The best order of 7 unequal line charges on a ring

7 classical particles move on a circle of radius 1: 4 of kind A (charge q = 1), 1 of kind B (charge q = 3), 1 of kind C (charge q = 4) and 1 of kind D (charge q = 9). A pair at chord distance r adds −qq′ ln r. Find the order in the ground state, and enclose its energy E₀.

Bounds, including the cost of other orders, are rounded outwards (lower ones down, upper ones up), and the closest rival's energy down and its slack up. Percentages come from the printed bounds.

Clusters first. Each pair is best off diametrically opposite, which gives AA 6 × (−0.6931), AB 4 × (−2.0794), AC 4 × (−2.7726), AD 4 × (−6.2383), BC 1 × (−8.3178), BD 1 × (−18.715), CD 1 × (−24.9533). So E₀ ≥ −100.51. The sum of a triple's three such pair energies has the minimum (certified as below) AAA −1.648 (×4), AAB −4.038 (×6), AAC −5.306 (×6), AAD −11.878 (×6), ABC −11.170 (×4), ABD −24.071 (×4), ACD −30.378 (×4), BCD −42.941 (×1). Each pair lies in 5 triples, and dividing the total by 5 gives E₀ ≥ −87.87. The 35 clusters of 4, divided by 10, give −78.99. The 21 clusters of 5, divided by 10, give −72.10.

In a fixed cyclic order a pair's angle θ stays between 0 and 2π, and with r = 2 sin(θ/2) its energy has a second derivative of at least (1/4)qq′. Under shifts δ with Σqδ = 0, the pairs' Taylor terms ½ × (1/4)qq′(δ − δ′)² add up to (5/2)Σqδ², as Σq = 20. So trial angles with net torques G (per radian) bound their whole order by E ≥ E_trial − Σ (1/10)G²/q. Take AACABAD at 0, 25, 72, 119, 159, 201, 281 degrees. For each later particle, a row gives the distance, the pair energy and the torque on that particle, each calculated from the angles.
A₁ | 0.433, 0.8373, 2.2554 | 1.176, −0.64701, 2.7528 | 1.723, −0.54422, 0.2945 | 1.967, −2.02878, 0.278 | 1.967, −0.67626, −0.0927 | 1.272, −2.16642, −5.4589
A₂ | 0.797, 0.9051, 4.5997 | 1.463, −0.38029, 0.4663 | 1.841, −1.83094, 0.6367 | 1.999, −0.69254, 0.0175 | 1.576, −4.09413, −3.5158
C₃ | 0.797, 0.9051, 4.5997 | 1.377, −3.83635, 6.3227 | 1.805, −2.36262, 0.954 | 1.936, −23.78795, −4.6551
A₄ | 0.684, 1.13922, 4.1212 | 1.312, −0.27164, 0.5752 | 1.975, −6.12683, 0.7127
B₅ | 0.717, 0.99914, 3.9076 | 1.749, −15.09789, 7.4832
A₆ | 1.286, −2.26086, 5.3629
particle | G | slack
A₁ | −0.0291 | 8.5×10⁻⁵
A₂ | 0.051 | 0.00026
C₃ | 0.1312 | 0.00043
A₄ | −0.0486 | 0.00024
B₅ | −0.0322 | 3.5×10⁻⁵
A₆ | −0.0013 | 1.7×10⁻⁷
D₇ | −0.071 | 5.6×10⁻⁵
The rows' pair energies sum to −5.22539 − 6.0928 − 29.08182 − 5.25925 − 14.09875 − 2.26086. The minimum for AACABAD is therefore in [−62.0200, −62.0188].

trial for AACABAD | lower | upper | gap/(Σ_pairs qq′)
equal spacing | −69 | −57 | 8.3%
equilibrium rounded to 5° | −62.09 | −61.97 | 0.083%
equilibrium rounded to 1° | −62.0200 | −62.0188 | 0.00083%
equilibrium rounded to 0.1° | −62.019371 | −62.019309 | 4.3×10⁻⁵%
Here Σ_pairs qq′ = 145. Measured from the final upper bound, the cluster bounds leave 27%, 18%, 12% and 7.0%.

The closest rival, AABCAAD, taken at 0, 25, 65, 130, 177, 202, 281, has the torques 0.001, −0.022, −0.159, −0.122, −0.022, 0.056, 0.269, so it can't go below its energy less its slack, −62.0055 − 0.0025 = −62.008. Certifying all 15 orders (up to rotation and reflection) at their equilibria, in interval arithmetic, took 0.02 s.
rank | order | spacings, each to the nearest degree | E, at least
1 | AACABAD | 25, 47, 47, 40, 42, 80, 79 | −62.019343
2 | AABCAAD | 25, 40, 65, 47, 25, 79, 79 | −62.0071
3 | AABACAD | 25, 39, 40, 47, 50, 81, 79 | −61.9839
4 | AAACBAD | 24, 23, 46, 66, 42, 80, 78 | −61.9782
5 | AABADAC | 23, 39, 42, 80, 81, 50, 46 | −61.9457
6 | AAABCAD | 24, 23, 39, 65, 50, 81, 78 | −61.9319
7 | AAACABD | 24, 23, 46, 47, 41, 101, 78 | −61.902
8 | AABDAAC | 23, 40, 100, 79, 25, 47, 46 | −61.893
9 | AAAACBD | 24, 22, 23, 45, 67, 101, 78 | −61.816
10 | AAABDAC | 22, 22, 39, 100, 81, 50, 45 | −61.801
11 | AABAACD | 25, 39, 38, 23, 46, 110, 79 | −61.783
12 | AAABACD | 24, 23, 38, 40, 47, 110, 78 | −61.781
13 | AAABADC | 22, 22, 38, 42, 80, 110, 46 | −61.726
14 | AAAABCD | 24, 22, 22, 38, 66, 110, 78 | −61.704
15 | AAAABDC | 22, 22, 22, 39, 100, 110, 46 | −61.573
The first equilibrium's energy is at most −62.019342. So −62.019343 ≤ E₀ ≤ −62.019342, and the ground state is AACABAD. Any inequivalent order costs at least 0.012 more, about 0.0083% of Σ_pairs qq′.